Consistent marginals for a spin-½ Heisenberg branched chain with four sites and two pendant spins per cell

Each cell n ∈ ℤ has spins aₙ, bₙ, cₙ and dₙ of length ½ (ħ = 1), and

H = Σₙ [−2 aₙ·bₙ + aₙ·aₙ₊₁ + bₙ·cₙ + bₙ·dₙ].

Bound the ground-state energy per cell, e, by requiring a cluster's density matrix to look translation invariant.

Gaps and percentages come from the printed, rounded numbers.

On the consecutive sites a₁, b₁, c₁, d₁, a₂, b₂, c₂ (written a₁…c₂), sharing each term equally among its copies gives

K = −a₁·b₁ − a₂·b₂ + a₁·a₂ + (1/2) (b₁·c₁ + b₂·c₂) + b₁·d₁,

whose translates add up to H. The sectors of K begin at −2.09901 for total spin ½ (14 multiplets), −1.658 for 3/2 (14), −0.826 for 5/2 (6) and 0.25 for 7/2 (1). So e ≥ −2.100 (bounds are verified and rounded outwards). Averaged over translations, the true state has the same reduced density matrix (marginal) on a₁b₁c₁ and a₂b₂c₂, and minimizing ⟨K⟩ under that condition raises the bound to −1.947. To see what matters, each row below requires one more operator to have the same mean on all its copies in the cluster. Each was picked for its gain and simplicity, from up to 13 tried at that step.

operator | copies' means in the previous optimal density matrix | e ≥ | part of the full gain so far
bₙ·cₙ | −0.25, −0.70 | −1.958 | 93%
aₙ·bₙ | 0.144, 0.193 | −1.947 | 100%

The multipliers of these conditions add terms that cancel between translates. Rounded, they give the certificate

K′ = −1.5 a₁·b₁ − 0.5 a₂·b₂ + a₁·a₂ + b₁·c₁ + b₁·d₁.

The cluster also holds c₂, which this operator leaves free but the sectors count. The sectors of K′ begin at −1.9471 for total spin ½, −1.9471 for 3/2, −1.053 for 5/2 and 0.25 for 7/2. So e ≥ −1.948. The last row's −1.947 uses the multipliers before rounding, in a separate certificate.

Matrix-product states of bond dimension χ give e ≤ −1.594 (χ = 2), −1.716 (χ = 4), −1.723 (χ = 8), −1.727 (χ = 16) and −1.728 (χ = 32). The best product state found has −1.250, so the correlation energy is about 0.478. The table's three lower bounds impose no condition, equal means for the terms of H, and equal marginals. The gap from the third to −1.728 is given relative to the correlation energy.

best cluster tried of each length | states | no condition | terms of H | marginals | gap | time
a₁…a₂ | 32 | −1.977 | −1.977 | −1.977 | 52% | 0.05 s
a₁…b₂ | 64 | −1.958 | −1.947 | −1.947 | 46% | 0.08 s
a₁…c₂ | 128 | −2.100 | −1.947 | −1.947 | 46% | 0.1 s
a₁…d₂ | 256 | −1.947 | −1.947 | −1.947 | 46% | 0.1 s
a₁…a₃ | 512 | −1.822 | −1.789 | −1.781 | 11% | 0.2 s
d₁…a₄ | 1024 | −1.822 | −1.789 | −1.771 | 9.0% | 0.3 s
d₁…b₄ | 2048 | −1.820 | −1.787 | −1.762 | 7.1% | 1 s
c₁…b₄ | 4096 | −1.820 | −1.787 | −1.760 | 6.7% | 5 s

Hence −1.760 ≤ e ≤ −1.728. The lower bound comes from the marginals on c₁…b₄, by a separate certificate that is not printed. On c₁…b₄, operators outside H close 46% of the gap left at −1.787.

uncertified mean | optimum on 7 spins | on 12 | trial state
aₙ·bₙ | 0.165 | 0.197 | 0.203
aₙ·aₙ₊₁ | −0.651 | −0.403 | −0.361
bₙ·cₙ | −0.483 | −0.481 | −0.481
bₙ·dₙ | −0.483 | −0.481 | −0.481

The optimum has entropy 1.00 bits on a₁…c₂ but 2.03 on a₁b₁c₁, a drop that no translation-invariant state can have. On c₁…b₄ the drop is 0.69 bits.

With coefficient g on O = aₙ·aₙ₊₁ + bₙ·cₙ + bₙ·dₙ, equal marginals within d₁…b₄ and freshly optimized trial states with χ ≤ 16 give:

g | e ≥ | e ≤ | product state | gap | ⟨O⟩ at the optimum | in the trial state
0.25 | −0.7882 | −0.7828 | −0.6875 | 5.7% | −1.201 | −1.173
0.5 | −1.099 | −1.084 | −0.875 | 7.2% | −1.276 | −1.239
1 | −1.762 | −1.727 | −1.250 | 7.3% | −1.366 | −1.323
1.5 | −2.458 | −2.400 | −1.625 | 7.5% | −1.412 | −1.366
2 | −3.171 | −3.090 | −2.000 | 7.4% | −1.439 | −1.390